CO₂²¹⁺ as an equilateral triangle: a two-sided bound from Temple's inequality, with the next level bounded by Sturmians

An electron moves around these fixed nuclei, with positions (x, y, z) in bohr:
  1: charge 6 at (0.1, 0, 0)
  2: charge 8 at (−0.021, 0.07, 0)
  3: charge 8 at (−0.021, −0.07, 0)
E is the ground-state energy. In atomic units, without the constant repulsion between the nuclei, H = −∇²/2 + V, where V is the sum over the nuclei of −(charge)/(distance from the nucleus). Write Δ for ∇².
A variational calculation with many Gaussians gives E ≈ −135.14 (computed). It guides the search, but the proof does not rely on it. The task is to bound E from both sides, without a basis set. Proved bounds are rounded outwards at each step, and the window comes from the printed bounds.

Let E₁ be the next level among states that are even in y and z, as the lowest one is. On these states (H − E)(H − E₁) ≥ 0, as no level lies between. For a trial state with mean ⟨H⟩ < E₁ and variance σ² = ⟨H²⟩ − ⟨H⟩², that gives
  ⟨H⟩ − σ²/(E₁ − ⟨H⟩) ≤ E ≤ ⟨H⟩ (Temple's inequality).
E₁ may be replaced by a proved lower bound that is still above ⟨H⟩, but not by a variational estimate, which is too high. So first bound E₁ from below.

Let T = (k² − ∇²)/2. By the Birman–Schwinger principle, H has as many levels below −k²/2 as −kT⁻¹V has eigenvalues above k. For one nucleus of charge Z, that operator's eigenvalues are Z/n, and its eigenfunctions are the Sturmians of shell n, which are hydrogen-like orbitals that all have the exponent k. Keep the shells n ≤ N on each nucleus, and raise its other eigenvalues to Z/(N + 1). In the inner product ⟨f|T|g⟩, that gives
  −kT⁻¹V ≤ C + F,
where the number C is the sum of Z/(N + 1) over the nuclei, and F is the sum of Z(1/n − 1/(N + 1)) times the projection on each shell that is kept. F has finite rank, so its eigenvalues are those of a small matrix of the Sturmians' overlaps. These are polynomials times exponentials, such as (1 + kR) exp(−kR) for two 1s Sturmians a distance R apart. If C plus F's second largest eigenvalue on these states is at most k, then E₁ ≥ −k²/2. Each step tries one more shell on each group of nuclei, up to N = 3, and keeps the best if it gains enough. Here are the smallest such k, rounded up, as shells are added, where N is listed for the groups of nuclei {1} and {2, 3}:
  N | size of the matrix | C | k | F's two largest eigenvalues | −k²/2, rounded down
  1, 1 | 2 | 11.000 | 12.8 | 7.125, 1.736 | −82
  2, 1 | 4 | 10.000 | 12.6 | 8.070, 2.590 | −80
  1, 2 | 5 | 8.333 | 11.6 | 9.985, 3.249 | −68 (kept)
  2, 2 | 7 | 7.333 | 11.3 | 11.013, 3.949 | −64 (kept)
  1, 3 | 11 | 7.000 | 11.5 | 11.310, 4.455 | −67
One more step, not shown, raises the bound by less than 5% of its distance from the computed E, so it is not kept. At k = 11.3, the condition was verified in interval arithmetic, which proves E₁ ≥ −64.

Terms that are alike share a coefficient, and are written as sums:
  Σ is over all the nuclei
  Σ_A is over nucleus 1
  Σ_B is over nuclei 2 and 3
  Σ_K is over the pairs (1, 2) and (1, 3), 0.14 apart
  Σ_L is over the pair (2, 3), 0.14 apart
  Σ_T is over the triple (1, 2, 3)
Inside a sum, a, b and d are the electron's distances from the first, second and third nucleus. So |∇a| = 1 and Δa = 2/a, and c = ∇a·∇b is the cosine of the angle between the directions to the two nuclei. Also r² = x² + y² + z².

Now take ψ = P, with P a combination of Slater-like functions, so that Hψ = VP − ΔP/2. The variance is the mean square of Hψ/ψ − ⟨H⟩, the deviation of the local energy. The tables of regions show where that is large, but do not steer the search. Each round scans a fixed list of functions, with exponents and constants sized from the variational calculation, skipping any that are nearly combinations of those in use. Of the candidates that do not raise ⟨H⟩ too far, it keeps the one that gives the least σ². The others shown are sampled afterwards, favouring a low σ² or ⟨H⟩ but leaving out near-ties with the one kept. These rounds are only computed, and the last state is then treated rigorously.

Using the computed E, draw an exponent at random near 0.9√(−2E), and round it. Start with equal orbitals on all the nuclei, P = Σ(exp(−15a)).
Then ⟨H⟩ ≈ −132 and σ² ≈ 3500. Temple's correction is about 3500/68 ≈ 51.

Round 1. The variance comes from these regions:
  region | probability | share of σ² | mean deviation there
  within 0.05 of nucleus 1 | 6% | 49% | 90
  within 0.05 of nucleus 2 or 3 | 12% | 37% | 42
  in between | 78% | 14% | −14
  over 0.2 from every nucleus | 4% | under 0.5% | −1.1
Some of the candidates have these Laplacians:
  f = exp(−15√(0.01 + r²)), Δf = (225r²/(0.01 + r²) + 15r²/((0.01 + r²)√(0.01 + r²)) − 45/√(0.01 + r²)) exp(−15√(0.01 + r²)).
  f = Σ_L(exp(−7.5a − 7.5b)), Δf = Σ_L((−15/a − 15/b + 112.5(1 + c)) exp(−7.5a − 7.5b)).
  f = Σ_K(ab exp(−20a − 20b)), Δf = Σ_K((2a/b + 2b/a − 40a(2 + c) − 40b(2 + c) + 2c + 800ab(1 + c)) exp(−20a − 20b)).
  f = Σ_K(exp(−15a)/(0.1 + b)), Δf = Σ_K((−30/(a(0.1 + b)) + 225/(0.1 + b) − 2/(b(0.1 + b)²) + 30c/(0.1 + b)² + 2/(0.1 + b)³) exp(−15a)).
With the coefficients that minimize σ² for each of the 90 candidates, the results include:
  function | its coefficient | ⟨H⟩ | σ²
  exp(−15√(0.01 + r²)) | 4.7 | −134.81 | 218
  Σ_L(exp(−7.5a − 7.5b)) | 7.1 | −133.49 | 401
  Σ_K(ab exp(−20a − 20b)) | 550 | −132.94 | 694
  Σ_K(exp(−15a)/(0.1 + b)) | −0.046 | −132.16 | 3090
  Σ_T(exp(−5a − 5b − 5d)) | 8.5 | −134.43 | 205
Keep Σ_T(exp(−5a − 5b − 5d)). Rounded, P = Σ(exp(−15a)) + 9 Σ_T(exp(−5a − 5b − 5d)).
Then ⟨H⟩ ≈ −134.4 and σ² ≈ 210. Temple's correction is about 210/70 ≈ 3.0.

Round 2. The variance comes from these regions:
  region | probability | share of σ² | mean deviation there
  within 0.05 of nucleus 1 | 5% | 53% | 34
  within 0.05 of nucleus 2 or 3 | 11% | 22% | −15
  in between | 80% | 25% | within ±0.5
  over 0.2 from every nucleus | 4% | under 0.5% | 3.1
Some of the candidates have these Laplacians:
  f = Σ_K((b − a) exp(−15b)), Δf = Σ_K((−2/a + 2/b − 60 + 30a/b − 225a + 225b + 30c) exp(−15b)).
  f = Σ_L(exp(−12a − 3b) + exp(−3a − 12b)), Δf = Σ_L((−24/a − 6/b + 153 + 72c) exp(−12a − 3b) + (−6/a − 24/b + 153 + 72c) exp(−3a − 12b)).
  f = Σ_K(exp(−12a − 3b)), Δf = Σ_K((−24/a − 6/b + 153 + 72c) exp(−12a − 3b)).
With the coefficients that minimize σ² for each of the 89 candidates, the results include:
  function | its coefficient | ⟨H⟩ | σ²
  Σ_K((b − a) exp(−15b)) | −9.9 | −134.99 | 60.5
  Σ_L(exp(−12a − 3b) + exp(−3a − 12b)) | 2.3 | −135.08 | 29.5
  Σ_K(exp(−12a − 3b)) | −0.64 | −135.06 | 34.0
  Σ_T((a + b + d) exp(−5a − 5b − 5d)) | 2.7 | −134.41 | 180
  Σ_K(exp(−15a)/(0.1 + b)) | −0.082 | −135.05 | 17.0
Keep Σ_K(exp(−15a)/(0.1 + b)). Rounded, P = Σ(exp(−15a)) + 6 Σ_T(exp(−5a − 5b − 5d)) − 0.08 Σ_K(exp(−15a)/(0.1 + b)).
Then ⟨H⟩ ≈ −135.04 and σ² ≈ 17. Temple's correction is about 17/71 ≈ 0.24.

Round 3. The variance comes from these regions:
  region | probability | share of σ² | mean deviation there
  within 0.05 of nucleus 1 | 4% | 2% | 1.5
  within 0.05 of nucleus 2 or 3 | 11% | 20% | −2
  in between | 80% | 69% | −0.2
  over 0.2 from every nucleus | 5% | 9% | 5
Some of the candidates have these Laplacians:
  f = Σ_B(a exp(−15a)), Δf = Σ_B((2/a − 60 + 225a) exp(−15a)).
  f = x exp(−20√(0.01 + r²)), Δf = (400r²x/(0.01 + r²) + 20r²x/((0.01 + r²)√(0.01 + r²)) − 100x/√(0.01 + r²)) exp(−20√(0.01 + r²)).
  f = Σ_L(ab exp(−7.5a − 7.5b)), Δf = Σ_L((2a/b + 2b/a − 15a(2 + c) − 15b(2 + c) + 2c + 112.5ab(1 + c)) exp(−7.5a − 7.5b)).
  f = x² exp(−20√(0.01 + r²)), Δf = (2 + 400r²x²/(0.01 + r²) + 20r²x²/((0.01 + r²)√(0.01 + r²)) − 140x²/√(0.01 + r²)) exp(−20√(0.01 + r²)).
  f = exp(−20√(0.03 + r²)), Δf = (400r²/(0.03 + r²) + 20r²/((0.03 + r²)√(0.03 + r²)) − 60/√(0.03 + r²)) exp(−20√(0.03 + r²)).
With the coefficients that minimize σ² for each of the 88 candidates, the results include:
  function | its coefficient | ⟨H⟩ | σ²
  Σ_B(a exp(−15a)) | 0.53 | −135.042 | 14.8
  x exp(−20√(0.01 + r²)) | −8.7 | −135.101 | 10.1
  Σ_L(ab exp(−7.5a − 7.5b)) | no gain (meaning under about 1%)
  x² exp(−20√(0.01 + r²)) | no gain
  exp(−20√(0.03 + r²)) | 5.9 | −135.081 | 11.6
Keep x exp(−20√(0.01 + r²)). Rounded, P = Σ(exp(−15a)) + 6.2 Σ_T(exp(−5a − 5b − 5d)) − 0.08 Σ_K(exp(−15a)/(0.1 + b)) − 9x exp(−20√(0.01 + r²)).
Then ⟨H⟩ ≈ −135.10 and σ² ≈ 10. Temple's correction is about 10/71 ≈ 0.14.

Round 4. The variance comes from these regions:
  region | probability | share of σ² | mean deviation there
  within 0.05 of nucleus 1 | 4% | 5% | 0.2
  within 0.05 of nucleus 2 or 3 | 11% | 18% | −1.8
  in between | 80% | 62% | −0.1
  over 0.2 from every nucleus | 5% | 15% | 5
Some of the candidates have these Laplacians:
  f = Σ_K(ab exp(−7.5a − 7.5b)), Δf = Σ_K((2a/b + 2b/a − 15a(2 + c) − 15b(2 + c) + 2c + 112.5ab(1 + c)) exp(−7.5a − 7.5b)).
  f = Σ_K((b² − a²) exp(−40b)), Δf = Σ_K((80a²/b − 240b − 1600a² + 160ac + 1600b²) exp(−40b)).
  f = y² exp(−15√(0.01 + r²))/(0.01 + r²), Δf = (2/(0.01 + r²) − 105y²/((0.01 + r²)√(0.01 + r²)) − 14y²/(0.01 + r²)² + 225r²y²/(0.01 + r²)² + 75r²y²/((0.01 + r²)²√(0.01 + r²)) + 8r²y²/(0.01 + r²)³) exp(−15√(0.01 + r²)).
  f = Σ_L(exp(−20a − 20b)), Δf = Σ_L((−40/a − 40/b + 800 + 800c) exp(−20a − 20b)).
With the coefficients that minimize σ² for each of the 87 candidates, the results include:
  function | its coefficient | ⟨H⟩ | σ²
  Σ_K(ab exp(−7.5a − 7.5b)) | −2.7 | −135.123 | 8.76
  Σ_K((b² − a²) exp(−40b)) | 1.4 | −135.098 | 8.73
  Σ_T(abd exp(−5a − 5b − 5d)) | −24 | −135.125 | 7.79
  y² exp(−15√(0.01 + r²))/(0.01 + r²) | 0.54 | −135.104 | 6.46
  Σ_L(exp(−12a − 3b) + exp(−3a − 12b)) | no gain
  Σ_L(exp(−20a − 20b)) | −0.50 | −135.099 | 7.86
Keep y² exp(−15√(0.01 + r²))/(0.01 + r²). Rounded, P = Σ(exp(−15a)) + 6.3 Σ_T(exp(−5a − 5b − 5d)) − 0.08 Σ_K(exp(−15a)/(0.1 + b)) − 10x exp(−20√(0.01 + r²)) + 0.5y² exp(−15√(0.01 + r²))/(0.01 + r²).
Then ⟨H⟩ ≈ −135.105 and σ² ≈ 6.5. Temple's correction is about 6.5/71 ≈ 0.092.

Round 5. The variance comes from these regions:
  region | probability | share of σ² | mean deviation there
  within 0.05 of nucleus 1 | 4% | 9% | −1.4
  within 0.05 of nucleus 2 or 3 | 11% | 11% | −1.1
  in between | 80% | 55% | −0.1
  over 0.2 from every nucleus | 5% | 25% | 5
Some of the candidates have these Laplacians:
  f = Σ_K((a + b)² exp(−7.5a − 7.5b)), Δf = Σ_K((4(a + b)/a − 15(a + b)²/a + 4(a + b)/b − 15(a + b)²/b + 4(1 + c) − 60(1 + c)(a + b) + 112.5(1 + c)(a + b)²) exp(−7.5a − 7.5b)).
  f = Σ_A(a³ exp(−15a)), Δf = Σ_A((12a − 120a² + 225a³) exp(−15a)).
With the coefficients that minimize σ² for each of the 86 candidates, the results include:
  function | its coefficient | ⟨H⟩ | σ²
  Σ_K((a + b)² exp(−7.5a − 7.5b)) | −0.96 | −135.134 | 3.88
  Σ_L(ab exp(−7.5a − 7.5b)) | −6.6 | −135.129 | 4.42
  Σ_T(abd exp(−5a − 5b − 5d)) | −28 | −135.134 | 3.55
  x² exp(−20√(0.01 + r²)) | no gain
  Σ_A(a³ exp(−15a)) | −24 | −135.131 | 3.90
Keep Σ_T(abd exp(−5a − 5b − 5d)). Rounded, P = Σ(exp(−15a)) + 6.5 Σ_T(exp(−5a − 5b − 5d)) − 0.082 Σ_K(exp(−15a)/(0.1 + b)) − 10x exp(−20√(0.01 + r²)) + 0.6y² exp(−15√(0.01 + r²))/(0.01 + r²) − 30 Σ_T(abd exp(−5a − 5b − 5d)).
Then ⟨H⟩ ≈ −135.133 and σ² ≈ 3.6. Temple's correction is about 3.6/71 ≈ 0.051.
One more round still finds a gain, but only five rounds were planned, so stop here.

For the last state kept, integration with interval arithmetic on boxes, with separate bounds at the nuclei and far away, gives −135.1371 ≤ ⟨H⟩ ≤ −135.1288 and σ² ≤ 3.61. Temple's correction is at most 3.61/71.1 ≤ 0.0508, which proves −135.1879 ≤ E ≤ −135.1288, a window of 0.059.